A sum of squares for an Ising–XXZ model on a cube

Each site has a spin ½ with Pauli matrices X, Y, Z, and a string is a product of these. Enclose the lowest eigenvalue E₀ of
  (a) H = −Z₁Z₂ − Z₁Z₄ − Z₁Z₅ − Z₂Z₃ − Z₂Z₆ − Z₃Z₄ − Z₃Z₇ − Z₄Z₈ − Z₅Z₆ − Z₅Z₈ − Z₆Z₇ − Z₇Z₈ + 2X₁X₂ + 2Y₁Y₂ + 2X₃X₄ + 2Y₃Y₄
  (b) H = 3Z₁Z₂ + 3Z₁Z₄ + 3Z₁Z₅ + 3Z₂Z₃ + 3Z₂Z₆ + 3Z₃Z₄ + 3Z₃Z₇ + 3Z₄Z₈ + 3Z₅Z₆ + 3Z₅Z₈ + 3Z₆Z₇ + 3Z₇Z₈ + 2X₄X₈ + 2Y₄Y₈ + 2X₃X₇ + 2Y₃Y₇
  (c) H = 2Z₁Z₂ + 2Z₁Z₄ + 2Z₁Z₅ + 2Z₂Z₃ + 2Z₂Z₆ + 2Z₃Z₄ + 2Z₃Z₇ + 2Z₄Z₈ + 2Z₅Z₆ + 2Z₅Z₈ + 2Z₆Z₇ + 2Z₇Z₈ + X₁X₄ + Y₁Y₄ + X₂X₃ + Y₂Y₃

Bounds are rounded outwards (lower ones down, upper ones up). Percentages come from the rounded numbers as printed.

(a) Giving each term its own lowest eigenvalue, E₀ ≥ −20. The aim is to write the energy as a constant plus squares A†A, whose means cannot be negative. H is unchanged by the site permutations (1 2)(3 4)(5 6)(7 8) and (1 3)(2 4)(5 7)(6 8). Average the ground state over the group that these generate, and write ≃ between operators that then have equal means. Then H ≃ −2Z₁Z₂ − 2Z₁Z₄ − 4Z₁Z₅ − 2Z₅Z₆ − 2Z₅Z₈ + 4X₁X₂ + 4Y₁Y₂. In A†A, two strings with real coefficients leave a cross term only if they commute, and a relative factor i reverses that. Take
  A₁ = 2 + Z₁Z₂ − Z₁Z₅ − Z₂Z₆ − Z₅Z₆
    A₁² = 8 + 4Z₁Z₂ − 4Z₁Z₅ − 4Z₂Z₆ − 4Z₅Z₆ ≃ 8 + 4Z₁Z₂ − 8Z₁Z₅ − 4Z₅Z₆
  A₂ = X₃ + X₄ + iY₃Z₄ + iZ₃Y₄
    A₂†A₂ = 4 + 4X₃X₄ − 4Z₃Z₄ + 4Y₃Y₄ ≃ 4 + 4X₁X₂ − 4Z₁Z₂ + 4Y₁Y₂
Let W = A₁² + 2A₂†A₂, and compare it with the energy term by term:
operator | coefficient in W | in 2H
Z₁Z₂ | 4 + 2·(−4) = −4 | −4
Z₁Z₄ | 0 | −4
Z₁Z₅ | −8 | −8
Z₅Z₆ | −4 | −4
Z₅Z₈ | 0 | −4
X₁X₂ | 2·4 = 8 | 8
Y₁Y₂ | 2·4 = 8 | 8
1 | 8 + 2·4 = 16 | 0
So 2H ≃ W − 16 − 4Z₁Z₄ − 4Z₅Z₈. As ⟨W⟩ ≥ 0 and no string's mean exceeds 1 in size, E₀ ≥ (−16 − 4 − 4)/2 = −12.

For an upper bound, take these blocks side by side (unnormalized, with Z = 1 on ↑):
  |↑↑⟩ on sites 1 and 2, with ⟨Z₁⟩ = ⟨Z₂⟩ = ⟨Z₁Z₂⟩ = 1, ⟨X₁X₂⟩ = ⟨Y₁Y₂⟩ = 0
  |↑↑⟩ on sites 3 and 4, with ⟨Z₃⟩ = ⟨Z₄⟩ = ⟨Z₃Z₄⟩ = 1, ⟨X₃X₄⟩ = ⟨Y₃Y₄⟩ = 0
  |↑↑⟩ on sites 5 and 8, with ⟨Z₅⟩ = ⟨Z₈⟩ = ⟨Z₅Z₈⟩ = 1
  |↑↑⟩ on sites 6 and 7, with ⟨Z₆⟩ = ⟨Z₇⟩ = ⟨Z₆Z₇⟩ = 1
A term's mean is the product of its parts' means in the blocks. This gives ⟨H⟩ = −1 − 1 − 1 − 1 − 1 − 1 − 1 − 1 − 1 − 1 − 1 − 1 = −12. The bounds meet, so E₀ = −12.

(b) Term by term, E₀ ≥ −44. H is unchanged by the site permutations (1 2)(3 4)(5 6)(7 8) and (1 5)(2 6)(3 7)(4 8). Average the ground state over the group that these generate, and write ≃ between operators that then have equal means. Then H ≃ 6Z₁Z₂ + 12Z₁Z₄ + 6Z₁Z₅ + 6Z₃Z₄ + 6Z₃Z₇ + 4X₃X₇ + 4Y₃Y₇. Take
  A₁ = 10 + 6Z₂Z₃ + 3Z₃Z₄ + 2X₃X₇ + 2Y₃Y₇ − Z₁Z₃
    A₁² = 154 + 120Z₂Z₃ + 60Z₃Z₄ + 40X₃X₇ + 40Y₃Y₇ − 20Z₁Z₃ + 36Z₂Z₄ − 12Z₁Z₂ − 6Z₁Z₄ − 8Z₃Z₇ ≃ 154 + 114Z₁Z₄ + 60Z₃Z₄ + 40X₃X₇ + 40Y₃Y₇ + 16Z₁Z₃ − 12Z₁Z₂ − 8Z₃Z₇
Let W = A₁²:
operator | in W | in 10H
Z₁Z₂ | −12 | 60
Z₁Z₄ | 114 | 120
Z₁Z₅ | 0 | 60
Z₃Z₄ | 60 | 60
Z₃Z₇ | −8 | 60
X₃X₇ | 40 | 40
Y₃Y₇ | 40 | 40
Z₁Z₃ | 16 | 0
1 | 154 | 0
So 10H ≃ W − 154 + 72Z₁Z₂ + 6Z₁Z₄ + 60Z₁Z₅ + 68Z₃Z₇ − 16Z₁Z₃. Thus E₀ ≥ (−154 − 72 − 6 − 60 − 68 − 16)/10 = −188/5 = −37.6.

For an upper bound, take these blocks side by side:
  |↓↑↓⟩ on sites 1, 2 and 6, with ⟨Z₁⟩ = ⟨Z₆⟩ = ⟨Z₁Z₂⟩ = ⟨Z₂Z₆⟩ = −1, ⟨Z₂⟩ = 1
  |↑↓⟩ − 6|↓↑⟩ on sites 3 and 7, with ⟨Z₃⟩ = −35/37, ⟨Z₇⟩ = 35/37, ⟨X₃X₇⟩ = ⟨Y₃Y₇⟩ = −12/37, ⟨Z₃Z₇⟩ = −1
  6|↑↑↓⟩ − |↓↑↑⟩ on sites 4, 5 and 8, with ⟨Z₄⟩ = 35/37, ⟨Z₅⟩ = 1, ⟨Z₈⟩ = ⟨Z₅Z₈⟩ = −35/37, ⟨X₄X₈⟩ = ⟨Y₄Y₈⟩ = −12/37, ⟨Z₄Z₈⟩ = −1
This gives ⟨H⟩ = 3·(−1) + 3·(−1)·(35/37) + 3·(−1) + 3·(−35/37) + 3·(−1) + 3·(−35/37)·(35/37) + 3·(−1) + 3·(−1) + 3·(−1) + 3·(−35/37) + 3·(−1)·(35/37) + 3·(35/37)·(−35/37) + 2·(−12/37) + 2·(−12/37) + 2·(−12/37) + 2·(−12/37) ≤ −37.3148.

Hence −37.6 ≤ E₀ ≤ −37.3148, a gap of 0.76% of the trial energy's depth below the spectrum's mean (at 0). Numerically (uncertified) E₀ ≈ −37.3297, so the lower bound has 95% of the slack.

(c) Term by term, E₀ ≥ −28. H is unchanged by the site permutations (1 2)(3 4)(5 6)(7 8) and (1 3)(2 4)(5 7)(6 8). Average the ground state over the group that these generate, and write ≃ between operators that then have equal means. Then H ≃ 4Z₁Z₂ + 4Z₁Z₄ + 8Z₁Z₅ + 4Z₅Z₆ + 4Z₅Z₈ + 2X₁X₄ + 2Y₁Y₄. Take
  A₁ = 8 + 2Z₃Z₄ + 4Z₃Z₇ + X₂X₃ + Y₂Y₃ − Z₂Z₅
    A₁² = 87 + 32Z₃Z₄ + 64Z₃Z₇ + 16X₂X₃ + 16Y₂Y₃ − 16Z₂Z₅ + 16Z₄Z₇ − 4Z₂Z₃Z₄Z₅ − 8Z₂Z₃Z₅Z₇ − 2Z₂Z₃ ≃ 87 + 32Z₁Z₂ + 64Z₁Z₅ + 16X₁X₄ + 16Y₁Y₄ − 4Z₁Z₂Z₃Z₈ − 8Z₁Z₄Z₅Z₇ − 2Z₁Z₄
Let W = A₁²:
operator | in W | in 8H
Z₁Z₂ | 32 | 32
Z₁Z₄ | −2 | 32
Z₁Z₅ | 64 | 64
Z₅Z₆ | 0 | 32
Z₅Z₈ | 0 | 32
X₁X₄ | 16 | 16
Y₁Y₄ | 16 | 16
Z₁Z₂Z₃Z₈ | −4 | 0
Z₁Z₄Z₅Z₇ | −8 | 0
1 | 87 | 0
So 8H ≃ W − 87 + 34Z₁Z₄ + 32Z₅Z₆ + 32Z₅Z₈ + 4Z₁Z₂Z₃Z₈ + 8Z₁Z₄Z₅Z₇. Thus E₀ ≥ (−87 − 34 − 32 − 32 − 4 − 8)/8 = −197/8 = −24.625.

For an upper bound, take these blocks side by side:
  7|↑↓↑⟩ − |↓↑↑⟩ on sites 1, 4 and 8, with ⟨Z₁⟩ = 24/25, ⟨Z₄⟩ = ⟨Z₄Z₈⟩ = −24/25, ⟨Z₈⟩ = 1, ⟨X₁X₄⟩ = ⟨Y₁Y₄⟩ = −7/25, ⟨Z₁Z₄⟩ = −1
  |↑↓↓⟩ − 7|↓↑↓⟩ on sites 2, 3 and 7, with ⟨Z₂⟩ = ⟨Z₃Z₇⟩ = −24/25, ⟨Z₃⟩ = 24/25, ⟨Z₇⟩ = ⟨Z₂Z₃⟩ = −1, ⟨X₂X₃⟩ = ⟨Y₂Y₃⟩ = −7/25
  |↓↑⟩ on sites 5 and 6, with ⟨Z₅⟩ = ⟨Z₅Z₆⟩ = −1, ⟨Z₆⟩ = 1
This gives ⟨H⟩ = 2·(24/25)·(−24/25) + 2·(−1) + 2·(24/25)·(−1) + 2·(−1) + 2·(−24/25) + 2·(24/25)·(−24/25) + 2·(−24/25) + 2·(−24/25) + 2·(−1) + 2·(−1) + 2·(−1) + 2·(−1) − 7/25 − 7/25 − 7/25 − 7/25 = −24.4864.

Hence −24.625 ≤ E₀ ≤ −24.4864, a gap of 0.57% of the trial energy's depth below the spectrum's mean (at 0). Numerically E₀ ≈ −24.4995, so the lower bound has 91% of the slack.